Bounds on the magnetization of the Hubbard model on a chain with four-rings and five sites per cell at n = 1

Spin-½ electrons move on an infinite one-dimensional lattice with sites A, B, C, D and E in each cell. Each cell's bonds, with the far end's cell offset in brackets, are of two types:
  α: A–D, A–E, B–D, B–E
  β: C–E, C–D(1)
Coordination numbers are 2 for A, B and C, and 3 for D and E.

  H = −Σ_bonds t T_ij + Σ_sites (U/2) q_i²,

with T_ij = Σ_σ (c†_iσ c_jσ + h.c.) and q_i = n_i − 1. Here t = 1 and U = 3. There is n = 1 electron per site. Let m be twice the total Sᶻ per site, and e(m) the lowest energy per site at that m. How large can m be in a ground state, with and without a field term −b m?

Bounds are rounded outwards (lower ones down, upper ones up), and the lines' intercepts down; a tiny safety margin can shift even round values. Percentages come from the printed numbers, and the percentage of saturation is rounded up.

Lower bounds come from Anderson's argument. In a symmetry-averaged state equivalent terms have equal means, so one cell of H − 2bSᶻ has the same mean as any cluster operator h with the same total coefficient for each type of term. That mean is at least the lowest level of h over all particle numbers. The equivalent sites are A ~ B and D ~ E. The coefficients are optimized on the sites A0 B0 C0 E0, and then on C0 E0 A1 B1 C1 D1 E1 D2, there with T_ij and S_i·S_j allowed on further pairs (S_i the spin at i), in 5 s a point. Sites are named by position, so B1 is site B of cell 1. Upper bounds are from matrix-product states of bond dimension up to 56. The gap between the two is given relative to the energy 0.7089 that the lowest trial state gains over uncorrelated sites, filled at random so as to minimize just the on-site terms. These have energy 0.

At m = 1/5, with sites numbered from 1 as listed, the coefficients on four sites, at b = 0, round to
  h = −4(T_14 + T_24)/2 − 2 T_34 + 3(q_1² + q_2²)/2 + 1.5 q_3² + 3 q_4².
With 0, 1, 2, … electrons the lowest levels are about 7.50, 1.71, −2.49, −3.62, −4.586, −3.62, −2.49, 1.71, 7.50. The proved minimum gives e ≥ −4.5864/5 ≥ −0.9173.

At m = 13/15, the coefficients on four sites, at b = 1.54, round to
  h = −4(T_14 + T_24)/2 − 2 T_34 + 3(q_1² + q_2²)/2 + 1.5 q_3² + 3 q_4² − 6.16(Sᶻ_1 + Sᶻ_2)/2 − 3.08 Sᶻ_3 − 6.16 Sᶻ_4.
The levels are about 7.50, −0.84, −3.88, −6.92, −7.702, −6.92, −3.88, −0.84, 7.50. The proved minimum gives e ≥ [−7.7018 + 1.54 × 13/3]/5 ≥ −0.2057. A separate certificate, not shown, has less rounded coefficients, and its own minimum over all particle numbers gives −0.2055.

The table's other lower bounds, including all those on 8 sites, come from separate certificates that are not shown. Unless stated otherwise, what follows uses the better lower bound in each row. Full polarization is m = 1. Each certificate holds at every m, as a line of slope b below e(m).
m | lower bound, 4 sites | lower bound, 8 sites | upper bound | gap | the better bound's line
0 | −0.9173 | −0.7333 | −0.7080 | 3.6% | −0.7333
1/5 | −0.9173 | −0.7298 | −0.7089 | 2.9% | −0.741 + 0.056m
2/5 | −0.9053 | −0.6706 | −0.6463 | 3.4% | −0.9094 + 0.597m
3/5 | −0.6165 | −0.5188 | −0.5102 | 1.2% | −1.1458 + 1.045m
4/5 | −0.3083 | −0.2693 | −0.2618 | 1.1% | −1.3461 + 1.346m
13/15 | −0.2055 | −0.1796 | −0.1755 | 0.58% | −1.3462 + 1.346m
The fully polarized state is a single product state, with e(1) = 0 exactly.

Without a field, no line may lie above a trial energy at the ground state's m. Here the state with m = 1/5 reaches −0.7089, so m ≤ (−0.7089 + 0.9094)/0.597 ≤ 0.34. That is 34% of saturation at most. The lattice is bipartite and half filled, so Lieb's theorem gives finite periodic samples a ground state with m up to 1/5, from sublattices of 2 and 3 sites per cell. By convexity and spin reversal e(0) is the minimum, so full polarization costs at least 0.0000 + 0.7089 = 0.7089 and at most 0.0000 + 0.7333 = 0.7333 per site. To beat the state with m = 13/15, saturation needs b ≥ (0.0000 + 0.1755)/(2/15) ≥ 1.316.

In a field, m minimizes e − bm. A line a + sm and a trial value Φ of e − bm then require a + (s − b)m ≤ Φ.
  At b = 0.3 the state with m = 1/5 reaches −0.7689, so m ≥ (−0.7689 + 0.7333)/(0 − 0.3) ≥ 0.11 and m ≤ (−0.7689 + 0.9094)/(0.597 − 0.3) ≤ 0.48.
  At b = 0.5 the state with m = 2/5 reaches −0.8463, so m ≥ (−0.8463 + 0.7410)/(0.056 − 0.5) ≥ 0.23 and m ≤ (−0.8463 + 1.1458)/(1.045 − 0.5) ≤ 0.55.
  At b = 0.8 the state with m = 3/5 reaches −0.9902, so m ≥ (−0.9902 + 0.9094)/(0.597 − 0.8) ≥ 0.39 and m ≤ (−0.9902 + 1.1458)/(1.045 − 0.8) ≤ 0.64.
  At b = 1.1 the state with m = 3/5 reaches −1.1702, so m ≥ (−1.1702 + 0.9094)/(0.597 − 1.1) ≥ 0.51 and m ≤ (−1.1702 + 1.3461)/(1.346 − 1.1) ≤ 0.72.

Convexity also brackets the field that holds a given m between chords (lower limits under 0.01 are left out):
  m = 1/5: b ≤ (−0.6463 + 0.7298)/0.2 ≤ 0.42
  m = 2/5: b ≥ (−0.6706 + 0.7089)/0.2 ≥ 0.19 and b ≤ (−0.5102 + 0.6706)/0.2 ≤ 0.81
  m = 3/5: b ≥ (−0.5188 + 0.6463)/0.2 ≥ 0.63 and b ≤ (−0.2618 + 0.5188)/0.2 ≤ 1.29
  m = 4/5: b ≥ (−0.2693 + 0.5102)/0.2 ≥ 1.20 and b ≤ (0.0000 + 0.2693)/0.2 ≤ 1.35
  m = 13/15: b ≥ (−0.1796 + 0.5102)/(4/15) ≥ 1.23 and b ≤ (0.0000 + 0.1796)/(2/15) ≤ 1.35